Exactly solvable pieces for the spin-3/2 Heisenberg model on a modulated simple cubic lattice, J = (3/4, 1, 1, 1/2)

Spins 3/2 sit on an infinite simple cubic lattice with a periodic pattern of couplings. Its 3D cell has eight sites (A1 to A8), and A4(0,−1,0) is A4 shifted by (0,−1,0) cells. Each cell's 24 bonds form four symmetry classes:
class 1, J₁ = 3/4: A1–A4(0,−1,0), A2–A8, A3–A7, A5–A6(0,1,0) (making dimers)
class 2, J₂ = 1: A1–A2, A1–A2(1,0,0), A3–A4, A3–A4(1,0,0), A5–A7, A5–A7(−1,0,0), A6–A8, A6–A8(1,0,0) (making chains)
class 3, J₃ = 1: A1–A3, A1–A8(0,0,−1), A2–A4, A2–A6(−1,0,−1), A3–A5(0,0,−1), A4–A7(−1,0,−1), A5–A8, A6–A7 (making squares)
class 4, J₄ = 1/2: A1–A6, A2–A3(−1,−1,0), A4–A5, A7–A8(1,1,0) (making dimers)
H = Σ J Sᵢ·Sⱼ counts each bond once, with ħ = 1. Bound the ground-state energy per site, e.

Decimal bounds are rounded outwards (lower ones down, upper ones up). Gaps and percentages come from the printed numbers.

Let cₖ be the mean of ⟨S·S⟩ over class k. The classes have 1/2, 1, 1 and 1/2 bonds per site, so e = (3/8)c₁ + c₂ + c₃ + (1/4)c₄. An operator inequality on a small piece, averaged over its symmetry copies, constrains c₁, c₂, c₃ and c₄ in any state. Minimizing e under such constraints gives a lower bound. A piece's sites are numbered as listed, and a sum of spins shares its letter with its quantum number.

Single bonds allow −15/4 ≤ c₁, c₂, c₃, c₄ ≤ 9/4, so e ≥ −315/32, with the optimum c = (−15/4, −15/4, −15/4, −15/4).

Stars.
(a) On the five-arm star {A1, A2, A3, A6, A2(1,0,0), A8(0,0,−1)}, K = S₂+…+S₆ and T = S₁+K give S₁·K = (1/2)T(T+1) − (1/2)K(K+1) − 15/8, with minimum −51/4 at (K, T) = (15/2, 6) (next −45/4 at (13/2, 5), then −39/4 at (11/2, 4)). Its bonds 1–2, 1–5 (class 2), 1–3, 1–6 (class 3) and 1–4 (class 4) give 2c₂ + 2c₃ + c₄ ≥ −51/4, which the last optimum's −75/4 violates.
(b) The five-arm star {A1, A2, A3, A2(1,0,0), A4(0,−1,0), A8(0,0,−1)} has the levels of (a). Its bonds 1–5 (class 1), 1–2, 1–4 (class 2) and 1–3, 1–6 (class 3) give c₁ + 2c₂ + 2c₃ ≥ −51/4, which the last optimum's −75/4 violates.
(c) On the six-arm star {A1, A2, A3, A6, A2(1,0,0), A4(0,−1,0), A8(0,0,−1)}, K = S₂+…+S₇ and T = S₁+K give S₁·K = (1/2)T(T+1) − (1/2)K(K+1) − 15/8, with minimum −15 at (K, T) = (9, 15/2) (next −27/2 at (8, 13/2), then −12 at (7, 11/2)). Its bonds 1–6 (class 1), 1–2, 1–5 (class 2), 1–3, 1–7 (class 3) and 1–4 (class 4) give c₁ + 2c₂ + 2c₃ + c₄ ≥ −15, which the last optimum's −45/2 violates.
By (a), (b) and (c), e = (1/8)(2c₂ + 2c₃ + c₄) + (1/4)(c₁ + 2c₂ + 2c₃) + (1/8)(c₁ + 2c₂ + 2c₃ + c₄) ≥ −51/32 − 51/16 − 15/8 = −213/32, now at c = (−9/4, −9/4, −3, −9/4).

Complete multipartite pieces.
(d) On the square {A1, A4, A2, A3} (opposite corners first), K = S₁+S₂, L = S₃+S₄ and T = K+L give K·L = (1/2)T(T+1) − (1/2)L(L+1) − (1/2)K(K+1), with minimum −12 at (K, L, T) = (3, 3, 0) (next −11 at (3, 3, 1)). Its bonds 1–3, 2–4 (class 2) and 1–4, 2–3 (class 3) give 2c₂ + 2c₃ ≥ −12, which the last optimum's −21/2 satisfies.
They gain nothing, as c = (−9/4, −9/4, −3, −9/4) still satisfies all 5 inequalities kept for these pieces. The others aren't listed here.

Trial states give upper bounds.
Put A2, A3, A5 and A6 down and A1, A4, A7 and A8 up, reversing with each step along the second or third axis. Then 4 of 4, 8 of 8, 8 of 8 and 4 of 4 bonds are antiparallel, so c = (−9/4, −9/4, −9/4, −9/4) and e ≤ −189/32 = −5.90625.
On each antiparallel bond, with i up and j down, now apply exp(−2iθ SˣᵢSʸⱼ), and write s = sin θ, u = cos θ. These gates commute, and a partner of spin S shortens a site's mean spin by u^(2S). Summing 2S over a site's partners gives m = 18. With g = uᵐ⁻¹, a gated bond's ⟨S·S⟩ is multiplied by gᵢgⱼ + s(gᵢ + gⱼ):
  c₁ = −(9/4)u³⁴ − (9/2)su¹⁷
  c₂ = −(9/4)u³⁴ − (9/2)su¹⁷
  c₃ = −(9/4)u³⁴ − (9/2)su¹⁷
  c₄ = −(9/4)u³⁴ − (9/2)su¹⁷
At s = 0.06, c ≈ (−2.37804, −2.37804, −2.37804, −2.37804) and e ≤ −6.2423.

Each row keeps the pieces above it, except in the last column. Gaps run from the exact fractions above to the −6.2423 of the gated state, relative to its magnitude.
pieces added | inequalities kept for these pieces (the strongest for each left side) | e ≥ | gap | e ≥ from these and single bonds
single bonds | 8 | −9.8438 | 58% | −9.8438
stars | 28 | −6.6563 | 6.6% | −6.6563
complete multipartite pieces | 5 | −6.6563 | 6.6% | −7.9688
The last column also rests on:
  c₁ + 2c₃ + c₄ ≥ −12, from equal weights on the square {A1, A7, A3, A6} (opposite corners first)
  c₁ + 2c₂ + c₄ ≥ −12, from equal weights on the square {A1, A8, A2, A6} (opposite corners first)
  for complete multipartite pieces, e = (1/8)c₁ + (3/8)(2c₂ + 2c₃) + (1/8)(c₁ + 2c₃ + c₄) + (1/8)(c₁ + 2c₂ + c₄) ≥ −15/32 − 9/2 − 3/2 − 3/2 = −255/32
Of the inequalities kept in all rows together, 27 aren't printed above, as no bound in the table needs them.

So −6.6563 ≤ e ≤ −6.2423. The gated state leaves slack 0.8598 in (a), 0.8598 in (b) and 0.7318 in (c). Multiplied by 1/8, 1/4 and 1/8, that is 26%, 52% and 22% of the gap of 0.4140. With e ≤ −6.2423, single bonds and the lettered inequalities force c₁ ≤ −0.146; c₂ ≤ −0.297; c₃ ≤ −0.297; c₄ ≤ 0.156.

Varying J₄ alone also uses:
  2c₂ + 2c₃ ≥ −21/2, from equal weights on the four-arm star {A1, A2, A3, A2(1,0,0), A8(0,0,−1)}
The bound is then a broken line:
J₄ | optimal c | e ≥
0 to 1 | (−9/4, −9/4, −3, −9/4) | −195/32 − (9/8)J₄
1 to 2 | (−9/4, −9/4, −9/4, −15/4) | −171/32 − (15/8)J₄